A lower bound worked in full for H₂NO⁻ with N–H at 1.8 Å, (4e, 4o)

The model geometry is Cs, with these bond lengths in Å: N–O 1.37; each N–H 1.07. Angles: H1–N–H2 96°, H1–N–O 110°. From there N–H1 and N–H2 are set to 1.8 Å, the pieces moving rigidly. H is the Coulomb Hamiltonian of 4 electrons in the 4 natural orbitals of a ¹A′ CASSCF/cc-pVDZ solution, with 7 inner orbitals (6 a′, 1 a″) kept full.

Orbitals (Cs labels; main atomic weights):
1 (a″): σ(N–H); H 1s 57%, N 2p 37%
2 (a′): σ(N–H); H 1s 56%, N 2p 37%
3 (a′): σ*(N–H); N 2p 48%, H 1s 39%
4 (a″): σ*(N–H); N 2p 49%, H 1s 42%

With E_pq = Σ_σ a†_pσ a_qσ, and leaving out the constant energy of the nuclei and inner orbitals, H = Σ h_pq E_pq + ½ Σ (pq|rs)(E_pq E_rs − δ_qr E_ps). The integrals below, rounded to whole millihartrees (mEh), define this finite model, whose lower bounds say nothing about the continuum. Those not related to them by permutation symmetry are zero.
h₁₁ = −1165, h₂₂ = −1137, h₃₃ = −1028, h₄₄ = −1006, h₁₄ = 115, h₂₃ = 105
(11|11) = 380, (22|22) = 373, (33|33) = 441, (44|44) = 437, (11|22) = 363, (11|33) = 382, (11|44) = 395, (22|33) = 391, (22|44) = 380, (33|44) = 415
(12|12) = 79, (13|13) = 57, (14|14) = 126, (23|23) = 116, (24|24) = 61, (34|34) = 65
(11|14) = −30, (11|23) = −17, (12|13) = 54, (12|24) = 56, (12|34) = 68, (13|24) = 57, (13|34) = 43, (14|22) = −24, (14|23) = 107, (14|33) = −57, (14|44) = −73, (22|23) = −34, (23|33) = −70, (23|44) = −52, (24|34) = 47

Enclose its lowest singlet energy E by a trial state and a certificate short enough to check.

Energy bounds are rounded outwards (lower ones down, upper ones up), and floors on eigenvalues and the certificate's constant are rounded down. Gaps come from the printed energies.

The determinant Φ with occupations |2200⟩ has E₀ = 2h₁₁ + 2h₂₂ + (11|11) + (22|22) + 4(11|22) − 2(12|12) = −2557. These orthogonal functions have its spin:
E₃₂E₄₁Φ, with squared norm 4 and coupling to Φ −2(13|24) + 4(14|23) = 314
E₄₂²Φ/2, with coupling to Φ (24|24) = 61, lies −2h₂₂ + 2h₄₄ − (22|22) + (44|44) − 4(11|22) + 4(11|44) + 2(12|12) − 2(14|14) = 360 above it
E₃₁²Φ/2, with coupling to Φ (13|13) = 57
E₄₁²Φ/2, with coupling to Φ (14|14) = 126
E₃₂²Φ/2, with coupling to Φ (23|23) = 116
On Φ and these, H − E₀ has the lower triangle [0; 314, 2632; 61, −250, 360; 57, −250, 0, 373; 126, 292, 79, 65, 479; 116, 292, 65, 79, 0, 406]. The coefficients 1, −0.11, −0.15, −0.14, −0.13, −0.13 give E ≤ −2557 − 92.4355/1.1243 ≤ −2639.21. Full CI, which is numerically exact, gives E ≤ −2682.741, so the correlation energy E₀ − E is 125.741 mEh.

On 4 electrons, H is a sum over pairs of K = (h + h′)/3 + v, where h and h′ act on the pair's two electrons and v is their repulsion. A singlet has on average 3 singlet and 3 triplet pairs. Each costs at least K's lowest eigenvalue for its spin (the D condition). The normalized pair 11 has 2×(−1165)/3 + 380 = −396.7, and 12 has (−1165 − 1137)/3 + 363 ± 79. Here are K's blocks, as rounded lower triangles, each with a floor on its eigenvalues that was proved by exact elimination.
Singlet 11, 14, 22, 23, 33, 44: [−396.7; 11.8, −202.7; 79.0, 79.2, −385.0; 76.4, 125.0, 1.4, −214.7; 57.0, 60.8, 116.0, −49.5, −244.3; 126.0, −49.0, 61.0, 66.5, 65.0, −233.7] ≥ −502.2
Singlet 12, 13, 24, 34: [−325.3; 72.0, −292.0; 70.3, 175.0, −273.3; 164.0, 24.3, 30.0, −198.0] ≥ −460.1
Triplet 12, 13, 24, 34: [−483.3; −36.0, −406.0; 41.7, −39.0, −395.3; −50.0, 61.7, −64.0, −328.0] ≥ −506.4
Triplet 14, 23: [−454.7; 11.0, −446.7] ≥ −462.5
So E ≥ −3×502.2 − 3×506.4 = −3025.8, a gap of 273% of the correlation energy.

Holes give the Q condition. The full shell has the Fock elements F₁₁ = −1165 + 380 + 2×363 − 79 + 2×382 − 57 + 2×395 − 126 = 1233, F₂₂ = −1137 + 373 + 2×363 − 79 + 2×391 − 116 + 2×380 − 61 = 1248, F₃₃ = −1028 + 441 + 2×382 − 57 + 2×391 − 116 + 2×415 − 65 = 1551, F₄₄ = −1006 + 437 + 2×395 − 126 + 2×380 − 61 + 2×415 − 65 = 1559, F₁₄ = −249 and F₂₃ = −238, and the energy tr(h + F) = 1255. Its 4 holes have −F for h and the same repulsion, and form 3 singlet and 3 triplet pairs.
Singlet 11, 14, 22, 23, 33, 44: [−442.0; 75.0, −409.7; 79.0, 79.2, −459.0; 76.4, 125.0, 64.1, −426.0; 57.0, 60.8, 116.0, 13.2, −593.0; 126.0, 14.1, 61.0, 66.5, 65.0, −602.3] ≥ −700.7
Singlet 12, 13, 24, 34: [−385.0; 116.3, −489.0; 115.0, 175.0, −494.7; 164.0, 69.0, 74.3, −556.7] ≥ −668.1
Triplet 12, 13, 24, 34: [−543.0; 8.3, −603.0; −3.0, −39.0, −616.7; −50.0, 17.0, −19.7, −686.7] ≥ −707.9
Triplet 14, 23: [−661.7; 11.0, −658.0] ≥ −671.1
So E ≥ 1255 − 3×700.7 − 3×707.9 = −2970.8, a gap of 229%.

Subtracting squares first does better. Let γ_pq = ⟨E_pq⟩ and Γ_pq,rs = Σ_στ ⟨a†_pσ a†_qτ a_sτ a_rσ⟩ = Γ_qp,sr = Γ_rs,pq in a real state, so that ⟨H⟩ = Σ h_pq γ_pq + ½ Σ (pr|qs) Γ_pq,rs. ‖B‖² is ⟨B†B⟩ summed over any spin components, and P†_pq = a†_p↑a†_q↓ + a†_q↑a†_p↓ (one term if p = q).
s₁ = ‖P†₁₂ + 0.82P†₁₃ + 0.73P†₂₄ + 0.37P†₃₄‖² = 4.6844 − 1.6724γ₁₁ − 1.5329γ₂₂ − 0.8093γ₃₃ − 0.6698γ₄₄ − 2.0668γ₁₄ − 2.1802γ₂₃ + Γ₁₂,₁₂ + Γ₁₂,₂₁ + 0.6724Γ₁₃,₁₃ + 0.6724Γ₁₃,₃₁ + 0.5329Γ₂₄,₂₄ + 0.5329Γ₂₄,₄₂ + 0.1369Γ₃₄,₃₄ + 0.1369Γ₃₄,₄₃ + 1.64Γ₁₂,₁₃ + 1.46Γ₁₂,₂₄ + 1.64Γ₁₂,₃₁ + 0.74Γ₁₂,₃₄ + 1.46Γ₁₂,₄₂ + 0.74Γ₁₂,₄₃ + 1.1972Γ₁₃,₂₄ + 0.6068Γ₁₃,₃₄ + 1.1972Γ₁₃,₄₂ + 0.6068Γ₁₃,₄₃ + 0.5402Γ₂₄,₃₄ + 0.5402Γ₂₄,₄₃
s₂ = ‖E₂₃ + 0.95E₁₄ + 0.52E₄₁ + 0.49E₃₂‖² = 0.2704γ₁₁ + 0.2401γ₂₂ + γ₃₃ + 0.9025γ₄₄ + 1.1729Γ₁₄,₄₁ + 1.2401Γ₂₃,₃₂ + 0.988Γ₁₁,₄₄ + 1.971Γ₁₂,₄₃ + 2.4096Γ₁₃,₄₂ + 0.98Γ₂₂,₃₃
s₃ = ‖P†₁₁ + 0.71P†₂₂ + 0.35P†₃₃ + 0.35P†₄₄‖² = 1.7491 − γ₁₁ − 0.5041γ₂₂ − 0.1225γ₃₃ − 0.1225γ₄₄ + 0.5Γ₁₁,₁₁ + 0.25205Γ₂₂,₂₂ + 0.06125Γ₃₃,₃₃ + 0.06125Γ₄₄,₄₄ + 0.71Γ₁₁,₂₂ + 0.35Γ₁₁,₃₃ + 0.35Γ₁₁,₄₄ + 0.2485Γ₂₂,₃₃ + 0.2485Γ₂₂,₄₄ + 0.1225Γ₃₃,₄₄
s₄ = ‖P†₁₁ + 0.75P†₂₃ + 0.65P†₁₄ + 0.2P†₄₄‖² = 3.01 − 1.4225γ₁₁ − 0.5625γ₂₂ − 0.5625γ₃₃ − 0.4625γ₄₄ − 1.56γ₁₄ + 0.5Γ₁₁,₁₁ + 0.4225Γ₁₄,₁₄ + 0.4225Γ₁₄,₄₁ + 0.5625Γ₂₃,₂₃ + 0.5625Γ₂₃,₃₂ + 0.02Γ₄₄,₄₄ + 1.3Γ₁₁,₁₄ + 1.5Γ₁₁,₂₃ + 0.2Γ₁₁,₄₄ + 0.975Γ₁₄,₂₃ + 0.975Γ₁₄,₃₂ + 0.26Γ₁₄,₄₄ + 0.3Γ₂₃,₄₄
s₅ = ‖P†₂₂ + 0.79P†₁₄ + 0.54P†₂₃ + 0.16P†₃₃‖² = 2.857 − 0.6241γ₁₁ − 1.2916γ₂₂ − 0.3172γ₃₃ − 0.6241γ₄₄ − 1.2528γ₂₃ + 0.6241Γ₁₄,₁₄ + 0.6241Γ₁₄,₄₁ + 0.5Γ₂₂,₂₂ + 0.2916Γ₂₃,₂₃ + 0.2916Γ₂₃,₃₂ + 0.0128Γ₃₃,₃₃ + 1.58Γ₁₄,₂₂ + 0.8532Γ₁₄,₂₃ + 0.8532Γ₁₄,₃₂ + 0.2528Γ₁₄,₃₃ + 1.08Γ₂₂,₂₃ + 0.16Γ₂₂,₃₃ + 0.1728Γ₂₃,₃₃
s₆ = ‖E₁₂ + 0.97E₃₄ + 0.89E₄₃ + 0.79E₂₁‖² = 0.6241γ₁₁ + γ₂₂ + 0.7921γ₃₃ + 0.9409γ₄₄ + 1.6241Γ₁₂,₂₁ + 1.733Γ₃₄,₄₃ + 1.58Γ₁₁,₂₂ + 3.3126Γ₁₃,₂₄ + 3.3462Γ₁₄,₂₃ + 1.7266Γ₃₃,₄₄
s₇ = ‖E₁₃ + 0.62E₄₃ + 0.26E₂₄ + 0.18E₄₂‖² = 0.0324γ₂₂ + 1.3844γ₃₃ + 0.0676γ₄₄ + 0.2232γ₂₃ + Γ₁₃,₃₁ + 0.1Γ₂₄,₄₂ + 0.3844Γ₃₄,₄₃ + 0.36Γ₁₂,₃₄ + 1.24Γ₁₃,₃₄ + 0.52Γ₁₄,₃₂ + 0.0936Γ₂₂,₄₄ + 0.3224Γ₂₃,₄₄ + 0.2232Γ₂₄,₄₃
s₈ = ‖E₂₄ + 0.51E₃₄ + 0.18E₄₂ + 0.11E₃₁‖² = 0.0121γ₁₁ + 0.0324γ₂₂ + 1.2601γ₄₄ + 0.1122γ₁₄ + 0.0121Γ₁₃,₃₁ + 1.0324Γ₂₄,₄₂ + 0.2601Γ₃₄,₄₃ + 0.22Γ₁₂,₃₄ + 0.1122Γ₁₃,₃₄ + 0.0396Γ₁₄,₃₂ + 0.36Γ₂₂,₄₄ + 0.1836Γ₂₃,₄₄ + 1.02Γ₂₄,₄₃
s₉ = ‖P†₁₃ − 0.59P†₁₂ − 0.25P†₃₄ − 0.18P†₂₄‖² = 2.886 − 1.3481γ₁₁ − 0.3805γ₂₂ − 1.0625γ₃₃ − 0.0949γ₄₄ + 0.2876γ₁₄ + 1.09γ₂₃ + 0.3481Γ₁₂,₁₂ + 0.3481Γ₁₂,₂₁ + Γ₁₃,₁₃ + Γ₁₃,₃₁ + 0.0324Γ₂₄,₂₄ + 0.0324Γ₂₄,₄₂ + 0.0625Γ₃₄,₃₄ + 0.0625Γ₃₄,₄₃ − 1.18Γ₁₂,₁₃ + 0.2124Γ₁₂,₂₄ − 1.18Γ₁₂,₃₁ + 0.295Γ₁₂,₃₄ + 0.2124Γ₁₂,₄₂ + 0.295Γ₁₂,₄₃ − 0.36Γ₁₃,₂₄ − 0.5Γ₁₃,₃₄ − 0.36Γ₁₃,₄₂ − 0.5Γ₁₃,₄₃ + 0.09Γ₂₄,₃₄ + 0.09Γ₂₄,₄₃

In ⟨H⟩ − 75.1s₁ − 60.7s₂ − 69s₃ − 63.6s₄ − 62s₅ − 11s₆ − 24s₇ − 51s₈ − 15.1s₉, these coefficients change:
constant: −4.6844×75.1 − 1.7491×69 − 3.01×63.6 − 2.857×62 − 2.886×15.1 ≥ −884.64
γ₁₁: −1165 + 1.6724×75.1 − 0.2704×60.7 + 69 + 1.4225×63.6 + 0.6241×62 − 0.6241×11 − 0.0121×51 + 1.3481×15.1 ≈ −844.78
γ₂₂: −1137 + 1.5329×75.1 − 0.2401×60.7 + 0.5041×69 + 0.5625×63.6 + 1.2916×62 − 11 − 0.0324×24 − 0.0324×51 + 0.3805×15.1 ≈ −893.5
γ₃₃: −1028 + 0.8093×75.1 − 60.7 + 0.1225×69 + 0.5625×63.6 + 0.3172×62 − 0.7921×11 − 1.3844×24 + 1.0625×15.1 ≈ −989.92
γ₄₄: −1006 + 0.6698×75.1 − 0.9025×60.7 + 0.1225×69 + 0.4625×63.6 + 0.6241×62 − 0.9409×11 − 0.0676×24 − 1.2601×51 + 0.0949×15.1 ≈ −1008.72
γ₁₄: 230 + 2.0668×75.1 + 1.56×63.6 − 0.1122×51 − 0.2876×15.1 ≈ 474.37
γ₂₃: 210 + 2.1802×75.1 + 1.2528×62 − 0.2232×24 − 1.09×15.1 ≈ 429.59
Γ₁₁,₁₁: 190 − 0.5×69 − 0.5×63.6 = 123.7
Γ₁₂,₁₂: 363 − 75.1 − 0.3481×15.1 ≈ 282.64
Γ₁₂,₂₁: 79 − 75.1 − 1.6241×11 − 0.3481×15.1 ≈ −19.22
Γ₁₃,₁₃: 382 − 0.6724×75.1 − 15.1 ≈ 316.4
Γ₁₃,₃₁: 57 − 0.6724×75.1 − 24 − 0.0121×51 − 15.1 ≈ −33.21
Γ₁₄,₁₄: 395 − 0.4225×63.6 − 0.6241×62 ≈ 329.43
Γ₁₄,₄₁: 126 − 1.1729×60.7 − 0.4225×63.6 − 0.6241×62 ≈ −10.76
Γ₂₂,₂₂: 186.5 − 0.25205×69 − 0.5×62 ≈ 138.11
Γ₂₃,₂₃: 391 − 0.5625×63.6 − 0.2916×62 ≈ 337.15
Γ₂₃,₃₂: 116 − 1.2401×60.7 − 0.5625×63.6 − 0.2916×62 ≈ −13.13
Γ₂₄,₂₄: 380 − 0.5329×75.1 − 0.0324×15.1 ≈ 339.49
Γ₂₄,₄₂: 61 − 0.5329×75.1 − 0.1×24 − 1.0324×51 − 0.0324×15.1 ≈ −34.56
Γ₃₃,₃₃: 220.5 − 0.06125×69 − 0.0128×62 ≈ 215.48
Γ₃₄,₃₄: 415 − 0.1369×75.1 − 0.0625×15.1 ≈ 403.78
Γ₃₄,₄₃: 65 − 0.1369×75.1 − 1.733×11 − 0.3844×24 − 0.2601×51 − 0.0625×15.1 ≈ 12.22
Γ₄₄,₄₄: 218.5 − 0.06125×69 − 0.02×63.6 ≈ 213
Γ₁₁,₁₄: −60 − 1.3×63.6 = −142.68
Γ₁₁,₂₂: 79 − 0.71×69 − 1.58×11 = 12.63
Γ₁₁,₂₃: 108 − 1.5×63.6 = 12.6
Γ₁₁,₃₃: 57 − 0.35×69 = 32.85
Γ₁₁,₄₄: 126 − 0.988×60.7 − 0.35×69 − 0.2×63.6 ≈ 29.16
Γ₁₂,₁₃: −34 − 1.64×75.1 + 1.18×15.1 ≈ −139.35
Γ₁₂,₂₄: 112 − 1.46×75.1 − 0.2124×15.1 ≈ −0.85
Γ₁₂,₃₁: 108 − 1.64×75.1 + 1.18×15.1 ≈ 2.65
Γ₁₂,₃₄: 114 − 0.74×75.1 − 0.36×24 − 0.22×51 − 0.295×15.1 ≈ 34.11
Γ₁₂,₄₂: −48 − 1.46×75.1 − 0.2124×15.1 ≈ −160.85
Γ₁₂,₄₃: 214 − 0.74×75.1 − 1.971×60.7 − 0.295×15.1 ≈ 34.33
Γ₁₃,₂₄: 136 − 1.1972×75.1 − 3.3126×11 + 0.36×15.1 ≈ 15.09
Γ₁₃,₃₄: 86 − 0.6068×75.1 − 1.24×24 − 0.1122×51 + 0.5×15.1 ≈ 12.5
Γ₁₃,₄₂: 214 − 1.1972×75.1 − 2.4096×60.7 + 0.36×15.1 ≈ −16.74
Γ₁₃,₄₃: −114 − 0.6068×75.1 + 0.5×15.1 ≈ −152.02
Γ₁₄,₂₂: 112 − 1.58×62 = 14.04
Γ₁₄,₂₃: 136 − 0.975×63.6 − 0.8532×62 − 3.3462×11 ≈ −15.72
Γ₁₄,₃₂: 114 − 0.975×63.6 − 0.8532×62 − 0.52×24 − 0.0396×51 ≈ −15.41
Γ₁₄,₃₃: 86 − 0.2528×62 ≈ 70.33
Γ₁₄,₄₄: −146 − 0.26×63.6 ≈ −162.54
Γ₂₂,₂₃: −68 − 1.08×62 = −134.96
Γ₂₂,₃₃: 116 − 0.98×60.7 − 0.2485×69 − 0.16×62 ≈ 29.45
Γ₂₂,₄₄: 61 − 0.2485×69 − 0.0936×24 − 0.36×51 ≈ 23.25
Γ₂₃,₃₃: −140 − 0.1728×62 ≈ −150.71
Γ₂₃,₄₄: 94 − 0.3×63.6 − 0.3224×24 − 0.1836×51 ≈ 57.82
Γ₂₄,₃₄: −104 − 0.5402×75.1 − 0.09×15.1 ≈ −145.93
Γ₂₄,₄₃: 94 − 0.5402×75.1 − 0.2232×24 − 1.02×51 − 0.09×15.1 ≈ −5.3
Γ₃₃,₄₄: 65 − 0.1225×69 − 1.7266×11 ≈ 37.55
Sharing each, unrounded, among its equal moments gives new integrals, and a new K.
Singlet 11, 14, 22, 23, 33, 44: [−315.78; 10.92, −299.16; 12.63, 9.93, −319.45; 8.91, −15.56, 5.82, −303.79; 32.85, 49.73, 29.45, −5.32, −228.99; 29.16, −3.12, 23.25, 40.88, 37.55, −246.48] ≥ −330.87
Singlet 12, 13, 24, 34: [−316.00; 3.25, −328.38; −1.79, −0.82, −329.15; 34.22, 9.30, −4.02, −250.22] ≥ −330.90
Triplet 12, 13, 24, 34: [−277.56; 0.60, −261.95; 0.94, 15.91, −260.02; −0.11, 3.20, 1.29, −274.66] ≥ −277.75
Triplet 14, 23: [−277.64; −0.15, −277.53] ≥ −277.75
So E ≥ −884.64 − 3×330.90 − 3×277.75 = −2710.59, a gap of 22%, and with the short trial state −2710.59 ≤ E ≤ −2639.21.

What each square buys, with the weights optimized afresh each time:
square | E ≥ with those up to it | E ≥ with all but it
s₁ | −2898 | −2879.8
s₂ | −2857.9 | −2842.4
s₃ | −2801.2 | −2768.1
s₄ | −2773.3 | −2774.1
s₅ | −2764.9 | −2767.1
s₆ | −2748.0 | −2744.4
s₇ | −2740.5 | −2735.8
s₈ | −2725.6 | −2740.5
s₉ | −2709.5 | −2725.6

A semidefinite program over all squares of aa, a†a† and a†a (DQG) certifies −2686.66 (a gap of 3.1%, in 0.02 s). Adding T1 and T2′, the sums of two squares of cubic operators whose three-electron terms cancel, gives −2683.281 (a gap of 0.43%, in 0.05 s).